Bounds on the charge gap of an octahedron in the Hubbard model

The six sites have one orbital each, and the 12 bonds are 1–2–3–4–5, 1–4, 1–5, 1–6, 2–5, 2–6, 3–5, 3–6 and 4–6. The Hamiltonian is H = −t Σ hᵢⱼ + U Σ nᵢ↑nᵢ↓, where hᵢⱼ = Σσ (c†ᵢσ cⱼσ + h.c.) hops along a bond. Here t = 1 and U = 4, so energies are in units of t.

E(N) is the lowest energy of this finite lattice model with N electrons and any spin. We bound Δ = E(7) + E(5) − 2E(6).

Bounds are rounded outwards (lower ones down, upper ones up, after a tiny safety margin that can shift even round values). Differences and percentages come from the printed numbers.

The one-electron levels are −4, 0 (three times) and 2 (twice), so six free electrons leave an open shell, with four in the three orbitals at 0.

energy | N = 5 | N = 6 | N = 7 | second difference
free electrons | −8.000 | −8.000 | −8.000 | 0.000
least interaction energy | 0 | 0 | 4 | 4
best determinant found (upper bounds) | −5.701 | −3.494 | −0.550 | 0.737
Lanczos vector (upper bounds) | −6.091 | −3.992 | −1.245 | 0.648

The Lanczos vectors have spins 1/2, 0 and 1/2. To prove Δ > 0, lower bounds on E(5) and E(7) must add up to more than 2×(−3.992) = −7.984. For each N we minimize ⟨H⟩ over moments for which ⟨A†B⟩ is a positive semidefinite matrix and ⟨A†(Σnᵢ − N)⟩ = 0, averaging over the 48 permutations of the sites that preserve H, and verify the dual solution in interval arithmetic. For N = 5 and 7 every multiplet has a member with total Sᶻ = ½, so that is fixed too. At odd N, operators that lead to an impossible sector are set to annihilate the state. Rung 0 draws A and B from 1, cᵢσ, nᵢ, nᵢ↑nᵢ↓, cᵢ↑cᵢ↓ and the spins Sᵢ, and each later rung adds a family, all together with adjoints, spin-rotated images and i ↔ j.

rung | added | most moments | seconds | E(5) ≥ | E(6) ≥ | E(7) ≥ | Δ ≥ | Δ ≤
0 | – | 23 | 0.2 | −8.001 | −8.001 | −4.001 | −4.018 | 8.666
1 | nᵢ↓cᵢ↑ on the 6 sites | 31 | 0.2 | −6.959 | −5.490 | −2.286 | −1.261 | 3.644
2 | Sᶻᵢcⱼ↑ + S⁻ᵢcⱼ↓ on the 12 bonds | 65 | 0.3 | −6.332 | −4.901 | −1.905 | −0.253 | 2.466
3 | Sᶻᵢcₖ↑ + S⁻ᵢcₖ↓ on the 3 pairs i, k two bonds apart | 76 | 0.4 | −6.165 | −4.317 | −1.589 | 0.230 | 1.298
4 | nᵢcⱼ↑ on the 12 bonds | 118 | 0.8 | −6.153 | −4.293 | −1.540 | 0.291 | 1.250
5 | c†ⱼ↓cᵢ↑cᵢ↓ on the 12 bonds | 165 | 1.1 | −6.138 | −4.230 | −1.518 | 0.328 | 1.124
6 | c†ᵢσ cⱼσ′ and cᵢσ cⱼσ′ on the 12 bonds | 179 | 1.4 | −6.124 | −4.220 | −1.510 | 0.350 | 1.104

Rung 3 is the first to prove Δ > 0. By the last, six electrons are favoured over both 5 and 7 for every chemical potential between −3.992 + 6.124 = 2.132 and −1.510 + 3.992 = 2.482. The last brackets on the three energies are 0.033, 0.228 and 0.265 wide, which makes that on Δ 0.754 wide, or 116% of the trial states' |Δ|.

Rung 6 gives these bounds when it is told less about the sector.

rung 6 with | E(5) ≥ | E(6) ≥ | E(7) ≥ | Δ ≥ | Δ ≤
no condition on Sᶻ | −6.158 | −4.220 | −1.553 | 0.273 | 1.104
only ⟨Σnᵢ⟩ = N | −6.160 | −4.225 | −1.559 | 0.265 | 1.114

These are some of the last rung's uncertified moments, with the symmetry-averaged trial states' in brackets.

moment | N = 5 | N = 6 | N = 7
⟨n₁⟩ | 0.833 (0.833) | 1.000 (1.000) | 1.167 (1.167)
Σ⟨nᵢ↑nᵢ↓⟩ | 0.320 (0.330) | 0.626 (0.659) | 1.317 (1.407)

Around other electron numbers, rung 6 gives:

N | E(N) ≥ | E(N) ≤ | Δ ≥ | trial Δ | Δ ≤
2 | −7.518 | −7.517 | – | – | –
3 | −7.061 | −7.052 | −0.104 | −0.037 | −0.019
4 | −6.690 | −6.624 | 0.063 | 0.105 | 0.237
5 | −6.124 | −6.091 | 1.272 | 1.566 | 1.632
6 | −4.220 | −3.992 | 0.350 | 0.648 | 1.104
7 | −1.510 | −1.245 | −0.159 | 0.071 | 0.601
8 | 1.571 | 1.573 | 2.116 | 2.388 | 2.392
9 | 6.772 | 6.779 | 0.012 | 0.016 | 0.030
10 | 11.999 | 12.001 | – | – | –